A renormalized lower bound for a spin-½ chain with XXZ, ZXX, YZY and XX terms

Each site n ∈ ℤ has a spin ½, with Pauli matrices Xₙ, Yₙ, Zₙ, and

H = Σₙ [XₙXₙ₊₁Zₙ₊₂ + ZₙXₙ₊₁Xₙ₊₂ + YₙZₙ₊₁Yₙ₊₂ − 2 XₙXₙ₊₁].

Bound the ground-state energy per site, e, by consistent marginals that a matrix-product tensor compresses.

Bounds are rounded outwards (lower ones down, upper ones up). Gaps come from the printed numbers.

Take the matrix-product state with A(↑) = [[−6, −2], [2, 4]] and A(↓) = [[9, −2], [2, 6]]. On the entries 11, 12, 22 of a symmetric M, its transfer map M → ΣAMAᵀ is [[117, −12, 8], [6, 22, −20], [8, 40, 52]], with leading eigenvalue 117.74. Contracting with the left and right fixed points [[0.876, −0.029], [−0.029, 0.124]] and [[0.876, 0.029], [0.029, 0.124]] (shown rounded) gives ⟨XₙXₙ₊₁Zₙ₊₂⟩ = −0.34057, ⟨ZₙXₙ₊₁Xₙ₊₂⟩ = −0.34057, ⟨YₙZₙ₊₁Yₙ₊₂⟩ = −0.10193 and ⟨XₙXₙ₊₁⟩ = 0.83259, so e ≤ −2.4482. Bond dimension χ = 48 gives e ≤ −2.51849. The best product state found has −2.37037, which puts the correlation energy at about 0.14812. Gaps to −2.51849, in brackets below, are fractions of that.

Minimizing the energy over density matrices of a window whose left and right marginals agree gives e ≥ −3.431 on 3 sites (616%), −2.803 on 4 (192%), −2.644 on 5 (85%), −2.593 on 6 (50%), −2.590 on 7 (48%) and −2.565 on 8 (31%), the last in 9 s.

Beyond six sites, keep only ω = (1⊗W⊗1)ρ(1⊗W⊗1)ᵀ, of side 4χ², where W sends the inner spins to the product of their matrices: ↑↑ → [[32, 4], [−4, 12]], ↑↓ → [[−58, 0], [26, 20]], ↓↑ → [[−58, −26], [0, 20]], ↓↓ → [[77, −30], [30, 32]], and so on. If R and L multiply in one more spin's matrix on the right and on the left, the next length's ω′ ⪰ 0 has tr_right ω′ = (1⊗R)ω(1⊗R)ᵀ and tr_left ω′ = (L⊗1)ω(L⊗1)ᵀ. The state is also averaged over the rotation by π about z, which the six-site ρ must respect. The true state meets all these conditions whatever the tensor, so each entry below is a lower bound on e. A column ends when it stalls, closes the gap or grows costly.

sites | side of ρ | the tensor above | a χ = 3 tensor with energy −2.5089 | a χ = 4 tensor with energy −2.5143
8 | 256 | −2.570 (35%), 0.09 s | −2.565 (31%), 0.3 s | −2.565 (31%), 2 s
12 | 4096 | −2.556 (25%), 0.2 s | −2.536 (12%), 0.8 s | −2.534 (10%), 8 s
16 | 65536 | −2.555 (25%), 0.2 s | −2.530 (7.8%), 1 s | −2.5276 (6.2%), 16 s
24 | 2²⁴ | not run | −2.5275 (6.1%), 3 s | −2.5257 (4.9%), 30 s
32 | 2³² | not run | −2.5274 (6.0%), 4 s | not run

Compression leaves a gap of 0.00721 at best in this table, 6.5 times smaller than the 0.04651 of eight full sites. A random χ = 2 tensor gives −2.576 (39%) on 12 sites. Altogether −2.5257 ≤ e ≤ −2.51849. The lower bound comes from the table's entry for 24 sites and χ = 4, and the upper from the state with χ = 48, by separate certificates that are not printed.

uncertified mean | optimum on 24 sites, χ = 4 | a trial state of large χ
XₙXₙ₊₁Zₙ₊₂ | −0.3306 | −0.3286
ZₙXₙ₊₁Xₙ₊₂ | −0.3306 | −0.3286
YₙZₙ₊₁Yₙ₊₂ | −0.2560 | −0.2326
XₙXₙ₊₁ | 0.8042 | 0.8143